5 to 22 fermions held together by a power-law potential in two dimensions

N identical fermions move in the two-dimensional continuum at zero total momentum, with H = Σpᵢ²/2m + Σv(rᵢⱼ) over all pairs and v(r) = r⁴. Units are ħ = m = 1. They have two spin states. Bound the bottom E of the spectrum when these hold 3 + 2, 4 + 1, 6 + 6 or 11 + 11 particles.

Bounds are rounded outwards (lower ones down, upper ones up), with each boson energy in the summary rounded up. Gaps come from the printed numbers.

Pairs. At zero total momentum H is the sum over pairs of ap² + v with a = 2/N (Hall–Post), so an even pair is above that operator's lowest even level, and an odd pair above its lowest odd one. Even pairs outnumber odd ones by at most Σ(column − row) over the Young diagram whose columns are the spin populations.
Stars. H is also half the sum, over each choice of a central particle, of the others moving independently around it in ap² + v with a = 1/(N − 1) (Lévy-Leblond). They must fill its levels by Pauli's rule. Let Fₙ be the sum of the lowest n states; labels such as 1p count the levels within a partial wave. A spin state with n particles then contributes [(N − n)Fₙ + nFₙ₋₁]/2.
Upper bounds come from determinants of oscillator orbitals, the lowest being exp(−r²/2s), filled in the order x, y, xx, xy, …. With Q quanta, their internal kinetic energy is (Q + (N − 1))/2s, and their potential energy is a sum of Talmi integrals Iₖ, the means of v in the densities r²ᵏ exp(−r²/2s). As v is convex in r², any tangent α + λr² lies below it, and that solvable problem bounds E from the same side (envelope theory).

N = 3 + 2. At a = 2/5 the even and odd levels are at least 1.272 and 2.928. The diagram gives −2, so at least 6 of the 10 pairs are odd, and E ≥ 4 × 1.272 + 6 × 2.928 ≥ 22.65. At a = 1/4 the lowest states are at or above 0.930 (1s) and 2.140 (1p ×2), so E ≥ F₃ + 3 F₂ + F₁ = 1 × 5.210 + 3 × 3.070 + 1 × 0.930 ≥ 15.35. The determinant has Q = 3 and ⟨H⟩ = 3.5/s + (7/2)I₀ + (11/2)I₁ + I₂. At s = 0.203, I₀, I₁, … ≈ 0.3297, 0.9890, 1.978, so ⟨H⟩ ≈ 17.241 + 8.571 and E ≤ 25.82. The tangent at r = 0.921 has α ≈ −0.7195 and λ ≈ 1.696, so E ≥ 10α + 7√(10λ) ≥ 21.63.

N = 4 + 1. At a = 2/5 the even and odd levels are at least 1.272 and 2.928. The diagram gives −5, so on average at least 7.5 of the 10 pairs are odd, and E ≥ 2.5 × 1.272 + 7.5 × 2.928 ≥ 25.14. At a = 1/4 the lowest states are at or above 0.930 (1s), 2.140 (1p ×2) and 3.543 (1d ×2), so E ≥ 0.5 F₄ + 2 F₃ + 2 F₁ = 0.5 × 8.753 + 2 × 5.210 + 2 × 0.930 ≥ 16.65. The determinant has Q = 4 and ⟨H⟩ = 4/s + (19/8)I₀ + (15/2)I₁ − (17/8)I₂ + (9/4)I₃. At s = 0.193, I₀, I₁, … ≈ 0.2980, 0.8940, 1.788, 2.980, so ⟨H⟩ ≈ 20.73 + 10.32 and E ≤ 31.05. The tangent at r = 0.963 has α ≈ −0.8600 and λ ≈ 1.855, so E ≥ 10α + 8√(10λ) ≥ 25.85.

N = 6 + 6. At a = 1/6 the even and odd levels are at least 0.710 and 1.633. The diagram gives −24, so at least 45 of the 66 pairs are odd, and E ≥ 21 × 0.710 + 45 × 1.633 ≥ 88.3. At a = 1/11 the lowest states are at or above 0.474 (1s), 1.090 (1p ×2), 1.805 (1d ×2) and 1.926 (2s), so E ≥ 6 F₆ + 6 F₅ = 6 × 8.190 + 6 × 6.264 ≥ 86.7. The determinant has Q = 16 and ⟨H⟩ = 13.5/s + 14I₀ + 38I₁ − 10I₂ + 18I₃ + 6I₄. At s = 0.136, I₀, I₁, … ≈ 0.1480, 0.4439, 0.8878, 1.480, 2.220, so ⟨H⟩ ≈ 99.3 + 50.0 and E ≤ 149.3. The tangent at r = 0.891 has α ≈ −0.6302 and λ ≈ 1.588, so E ≥ 66α + 27√(24λ) ≥ 125.0.

N = 11 + 11. At a = 1/11 the even and odd levels are at least 0.474 and 1.090. The diagram gives −99, so at least 165 of the 231 pairs are odd, and E ≥ 66 × 0.474 + 165 × 1.090 ≥ 211.1. At a = 1/21 the lowest states are at or above 0.308 (1s), 0.708 (1p ×2), 1.172 (1d ×2), 1.251 (2s), 1.687 (1f ×2), 1.814 (2p ×2) and 2.243 (1g ×2), so E ≥ 11 F₁₁ + 11 F₁₀ = 11 × 14.564 + 11 × 12.321 ≥ 295.7. The determinant has Q = 48 and ⟨H⟩ ≈ 34.5/s + 17336 s². At s = 0.0998, ⟨H⟩ ≈ 345.7 + 172.7 and E ≤ 518.4. The tangent at r = 0.889 has α ≈ −0.62461 and λ ≈ 1.5806, so E ≥ 231α + 69√(44λ) ≥ 431.1.

Summary. The first bound puts every pair in the even level. The gap is between the best lower bound and the upper one, relative to the trial state's kinetic energy.
N | no Pauli rule | parity | stars | envelope | upper bound | gap
3 + 2 | 12.72 | 22.65 | 15.35 | 21.63 | 25.82 | 18% (parity)
4 + 1 | 12.72 | 25.14 | 16.65 | 25.85 | 31.05 | 25% (envelope)
6 + 6 | 46.8 | 88.3 | 86.7 | 125.0 | 149.3 | 24% (envelope)
11 + 11 | 109.4 | 211.1 | 295.7 | 431.1 | 518.4 | 25% (envelope)
Subtracting the energy of a Gaussian state of as many bosons proves that antisymmetry costs at least 22.65 − 12.93 = 9.72 for N = 3 + 2, 25.85 − 12.93 = 12.92 for N = 4 + 1, 125.0 − 47.6 = 77.4 for N = 12 and 431.1 − 111.3 = 319.8 for N = 22.